The Neumann gap of a nonomino

· · · A
B C D E
F G · H
I · · ·

With ∂ψ/∂n = 0 on the boundary of these 9 unit squares, the continuum −∇² has λ₁ = 0. Bound λ₂. Where is its eigenfunction steepest?

Bounds are rounded outwards (lower ones down, upper ones up). Widths come from the printed bounds.

Let m be the mean of ψ on a square. Over adjacent pairs, Σ(m − m′)² ≤ ∫|∇ψ|², and the variance within the squares is at most ∫|∇ψ|²/π². Adding the variances between and within them gives 1/λ₂ ≤ 1/a + 1/π², where a is the gap of the squares' graph Laplacian.

Dropping FG leaves a tree. Join every pair of squares by its path. By Cauchy–Schwarz, 9/a is at most the largest total length of the paths through one link.

link | smaller side | sizes | each side's summed distances to it | total length
CD | ADEH | 4, 5 | 5, 7 | 4×5 + 5×5 + 4×7 = 73
BC | BFI | 3, 6 | 3, 10 | 3×6 + 6×3 + 3×10 = 66
DE | AEH | 3, 6 | 2, 12 | 3×6 + 6×2 + 3×12 = 66
BF | FI | 2, 7 | 1, 16 | 2×7 + 7×1 + 2×16 = 53
FI | I | 1, 8 | 0, 23 | 8 + 23 = 31
AE | A | 1, 8 | 0, 19 | 8 + 19 = 27
EH | H | 1, 8 | 0, 19 | 8 + 19 = 27
CG | G | 1, 8 | 0, 15 | 8 + 15 = 23

So a ≥ 9/73 and λ₂ ≥ 0.121. The full Laplacian has the diagonal (1, 2, 3, 2, 3, 3, 2, 1, 1). With 0.189 taken off it, the pivots are 0.811, 1.81, 2.26, 1.37, 0.847, 2.04, 0.153, −2.20, 0.0059. Only H's is negative, so a > 0.189 and λ₂ ≥ 0.185. From above, try a bilinear ψ with these corner values:

  ·   ·   ·  23  22
−15 −11   1  17  22
−16 −13  −4  17  22
−19 −17 −13  23  22
−21 −21   ·   ·   ·

Summed from A to I, ∫|∇ψ|² = (114 + 88 + 744 + 2116 + 150 + 112 + 532 + 114 + 64)/6 = 2017/3, ∫ψ² = (15924 + 6850 + 2010 + 3214 + 13764 + 9562 + 5230 + 15924 + 13720)/36 = 43099/18 and ∫ψ = 5/4. Without its mean, ψ gives λ₂ ≤ 0.281. On triangles of diameter h, Crouzeix–Raviart elements with Liu's correction, and conforming linear ones, give these lower and upper bounds:

h | edges | lower | upper | width/upper | time
1 | 63 | 0.214 | 0.283 | 24% | 6 ms
1/2 | 234 | 0.230 | 0.257 | 11% | 10 ms
1/4 | 900 | 0.237 | 0.248 | 4.4% | 20 ms
1/8 | 3528 | 0.2400 | 0.2441 | 1.7% | 0.1 s (also bounding λ₃ to λ₆)

As the last mesh also gives λ₃ ≥ 1.13, the level is simple. An accurate trial state spends these percentages of its kinetic energy in each square, uncertified (rounding makes the sum 99%):

 ·  ·  ·  2
 3 22 46  9
 4  9  ·  2
 2  ·  ·  ·

C, D and G take 77% of it, on 33% of the area.